A moment hierarchy for spins 1/2 on a cage of 12 corner-sharing triangles

All 18 sites have spin s = 1/2. H = Σ J Sᵢ·Sⱼ over 36 bonds:
J = 1 on the path 1–2–…–18, 1–3, 1–15, 1–16, 2–6, 2–7, 3–5, 4–12, 4–17, 5–10, 6–10, 7–9, 8–14, 8–15, 9–11, 11–13, 12–17, 13–18, 14–18, 16–18
It has 262,144 states and 8 site symmetries. Enclose its ground-state energy E₀.

Bounds are rounded outwards (lower ones down, upper ones up). Gaps and percentages come from the printed bounds.

Luttinger–Tisza. The matrix J has det(x − J) = x(x + 2)⁶(x + 1)(x − 1)⁴(x − 3)(x − 4)(x² − x − 4)². Its lowest eigenvalue is −2 (6-fold), so J + μ ⪰ 0 for μ = 2. Then H + ½Σ μSᵢ² is a sum of squares, and E₀ ≥ −½Σ μ s(s+1) = −½(18×2×0.75) ≥ −13.5000. With s² instead, unentangled states have ⟨H⟩ ≥ −4.5000.

Or split H into solvable pieces and their symmetry images, and add up the minima. S(A) sums the spins on the sites A:
  0.5 S(1,2,3)² ≥ 0.5×(1/2)×(3/2) = 0.375 [8 images]
  0.5 S(2,6,7)² ≥ 0.5×(1/2)×(3/2) = 0.375; likewise S(5,6,10)², S(13,14,18)² and S(16,17,18)²
Subtract the squares' s(s+1) terms, 18×0.75 = 13.5. So E₀ ≥ 8×0.375 + 4×0.375 − 13.5 = −9. Luttinger–Tisza's optimum would make 0.5 S(1,2,3)² ≈ 0.00, below its minimum.

From above, couple spins of sizes a and b to c (a ⊗ b → c), step by step. In a coupled state Sᵢ acts as gᵢS(A) (projection theorem), with g = 1 at first. Joining A to B adds the energy K times the product S(A)·S(B), where K = Σ J gᵢgⱼ over the bonds between them:
  Align S(5,11) to 1: g = 1/2.
  Align S(6,9) to 1: g = 1/2.
  Align S(12,18) to 1: g = 1/2.
  Align S(13,17) to 1: g = 1/2.
  S₁₅ with S₁₆, 1/2 ⊗ 1/2 → 0: product (0 − 0.75 − 0.75)/2 = −0.75, K = 1, energy −0.75.
  S₈ with S₁₄, 1/2 ⊗ 1/2 → 0: product (0 − 0.75 − 0.75)/2 = −0.75, K = 1, energy −0.75.
  S₃ with S₄, 1/2 ⊗ 1/2 → 0: product (0 − 0.75 − 0.75)/2 = −0.75, K = 1, energy −0.75.
  S₁ with S₂, 1/2 ⊗ 1/2 → 0: product (0 − 0.75 − 0.75)/2 = −0.75, K = 1, energy −0.75.
  S(6,9) with S₇, 1 ⊗ 1/2 → 1/2: product (0.75 − 2 − 0.75)/2 = −1, K = 2×1×(1/2) = 1, energy −1; g scales by (2 − 1)/0.75 = 4/3 and −1/3.
  S(12,18) with S(13,17), 1 ⊗ 1 → 0: product (0 − 2 − 2)/2 = −2, K = 4×1×(1/2)×(1/2) = 1, energy −2.
  S(5,11) with S₁₀, 1 ⊗ 1/2 → 1/2: product (0.75 − 2 − 0.75)/2 = −1, K = 2×1×(1/2) = 1, energy −1; g scales by (2 − 1)/0.75 = 4/3 and −1/3.
  S(5,10,11) with S(6,7,9), 1/2 ⊗ 1/2 → 0: product (0 − 0.75 − 0.75)/2 = −0.75, K = 2×1×(2/3)×(2/3) + 2×1×(−1/3)×(2/3) = 4/9, energy −1/3.
So E₀ ≤ −4×0.75 − 2×1 − 2 − 1/3 = −22/3, with S = 0.

Matrix-product states of spin 0 keeping 10, 30, 100 and 117 multiplets (2 s) certify E₀ ≤ −7.9564, −8.0397, −8.0476 and −8.0476. From below, minimize ⟨H⟩ over moments that obey ⟨O†O⟩ ≥ 0 for O in a growing span of operators, and two commutator conditions that any ground state meets. Quadratics are Sᵢ·Sⱼ, Sᵢ×Sⱼ and the symmetric traceless tensors SᵢᵃSⱼᵇ. Gaps are relative to the best trial energy, −8.0476:
  the identity and the 18 spins, which is Luttinger–Tisza with the best μ (26 moments, <0.1 s): E₀ ≥ −13.5000, gap 68%
  + quadratics on the 36 bonds (244 moments, 0.2 s): E₀ ≥ −9.0001, gap 12%
  + quadratics on 100 pairs within distance 2 (1096 moments, 2 s): E₀ ≥ −8.8258, gap 9.7%
  + quadratics on all 153 pairs (1236 moments, 5 s): E₀ ≥ −8.7198, gap 8.4%
  + ⟨[H, Sᵢ·Sⱼ×Sₖ]⟩ = 0 (1236 moments, 4 s): E₀ ≥ −8.7091, gap 8.2%
  + ⟨[O†, [H, O]]⟩ ≥ 0 (1236 moments, 16 s): E₀ ≥ −8.6448, gap 7.4%
  + Sᵢ(Sⱼ·Sₖ) and Sᵢ·Sⱼ×Sₖ on connected sites (5269 moments, 73 s): E₀ ≥ −8.3149, gap 3.3%
So −0.46194 ≤ E₀/18 ≤ −0.44708. Entanglement gains at least −4.5 + 8.0476 = 3.5476, and the enclosure's width, 0.2673, is 7.5% of that.

The quadratics gain 4.7802 in reaching −8.7198. That bound falls to −8.8391 (2% of the gain lost) without Sᵢ·Sⱼ, falls to −8.9008 (4% of the gain lost) without Sᵢ×Sⱼ and falls to −8.7613 (under 1% of the gain lost) without the tensors.

Uncertified mean ⟨Sᵢ·Sⱼ⟩ in the last relaxation (trial state in brackets), for 58 of the 153 pairs:
  distance 1: −0.230 (−0.211) on 8 pairs like 1–2, −0.224 (−0.217) on 8 pairs like 1–3, −0.240 (−0.243) on 8 pairs like 2–3, −0.236 (−0.238) on 8 pairs like 2–6, −0.217 (−0.195) on 4 pairs like 2–7
  distance 2: 0.012 (−0.001) on 4 pairs like 1–4, 0.053 (0.058) on 8 pairs like 1–5
  distance 3: −0.006 (0.019) on 8 pairs like 1–9
  distance 4: 0.044 (0.032) on 2 pairs like 1–11
The pieces' gap of 12% arises as the trial state's unrounded correlations give 0.5 S(1,2,3)² ≈ 0.45 against 0.375 and 0.5 S(2,6,7)² ≈ 0.45 against 0.375.

With ⟨H⟩ at most the trial energy, quadratics and commutators certify that in any ground state ⟨Sᵢ·Sⱼ⟩, averaged over the 4 pairs like 2–7, is in [−0.584, 0.13], which leaves its sign open. Likewise S(S+1) ≤ 5.2, so the total spin is at most 1.